Thermal magnetization of the spin-½ transverse-field Ising antiferromagnet on the kagome lattice with two types of bond at T = 6

The infinite kagome lattice has sites A, B and C in each cell (x,y). With a bare letter meaning cell 0, the bonds of type 1 are the translates of A–B, A–B(−1,0), A–C and A–C(0,−1); those of type 2 are the translates of B–C and B–C(1,−1). Each site has Pauli matrices X, Y, Z, and H is the sum of XᵢXⱼ over bonds of type 1, (1/2) XᵢXⱼ over bonds of type 2 and −4 Zᵢ over sites. Bound ⟨Z₁⟩, where spin 1 is on A, in any equilibrium state at temperature T = 6 that has all of H's symmetries.

Bounds are rounded outwards (lower ones down, upper ones up), unless marked "about". Gaps come from the printed numbers.

In equilibrium no local operator a can lower the free energy, which gives the energy–entropy balance ⟨a†[H,a]⟩/T ≥ ⟨a†a⟩ ln(⟨a†a⟩/⟨aa†⟩). The right side is convex, and so at least its tangent (1 + t)⟨a†a⟩ − c⟨aa†⟩ whenever c ≥ eᵗ.

Number the nearby sites 2 = B, 3 = B(−1,0), 4 = C, 5 = C(0,−1), 6 = A(1,0), 7 = C(1,−1). Then [H, X₁] = −8iY₁ and [H, Z₁] = −2iY₁X₂ − 2iY₁X₃ − 2iY₁X₄ − 2iY₁X₅, and so on. Symmetry, with complex conjugation, reduces the averages needed below to m₁ = ⟨Z₁⟩ and m₂ = ⟨X₁X₂⟩. Each inequality is scaled to whole numbers.

For a lower bound:
a = X₁ + iY₁ has ⟨a†a⟩ = 2 − 2m₁, ⟨aa†⟩ = 2 + 2m₁ and ⟨a†[H,a]⟩ = −16 + 16m₁ − 8m₂, and with t = −1/2, c = 5/8 gives −29 + 59m₁ − 16m₂ ≥ 0.
As no m exceeds 1 in size, m₁ ≥ 13/59, about 0.220.

For an upper bound:
a = X₁ − iY₁ has ⟨a†a⟩ = 2 + 2m₁, ⟨aa†⟩ = 2 − 2m₁ and ⟨a†[H,a]⟩ = 16 + 16m₁ − 8m₂, and with t = 3/2, c = 9/2 gives 10 − 17m₁ − 2m₂ ≥ 0.
As no m exceeds 1 in size, m₁ ≤ 12/17, about 0.706.

Imposing this for every a on k connected sites, at 12 equally spaced t up to ±1.375, with stationarity and positive density matrices on k + 1 sites, is a semidefinite program. Gaps are relative to the last interval's midpoint, 0.563.
k | shapes of k sites | unknown averages | m₁ ≥ | m₁ ≤ | gap | time
1 | 2 | 8 | 0.322 | 0.674 | 63% | 0.2 s
2 | 2 | 55 | 0.492 | 0.601 | 19% | 0.3 s
3 | 6 | 379 | 0.532 | 0.593 | 11% | 11 s

At k = 3, the range is [−1.000, 1.000] without the balance inequalities, [0.532, 0.981] with only the negative t, [0.367, 0.593] with only the positive t, and [0.529, 0.608] with four t up to ±1.125. Leaving out stationarity gives [0.513, 0.596]. At other temperatures, with the t spaced to suit, it is [0.161, 0.168] at T = 24, [0.307, 0.328] at T = 12, [0.760, 0.870] at T = 3 and [0.886, 0.979] at T = 3/2.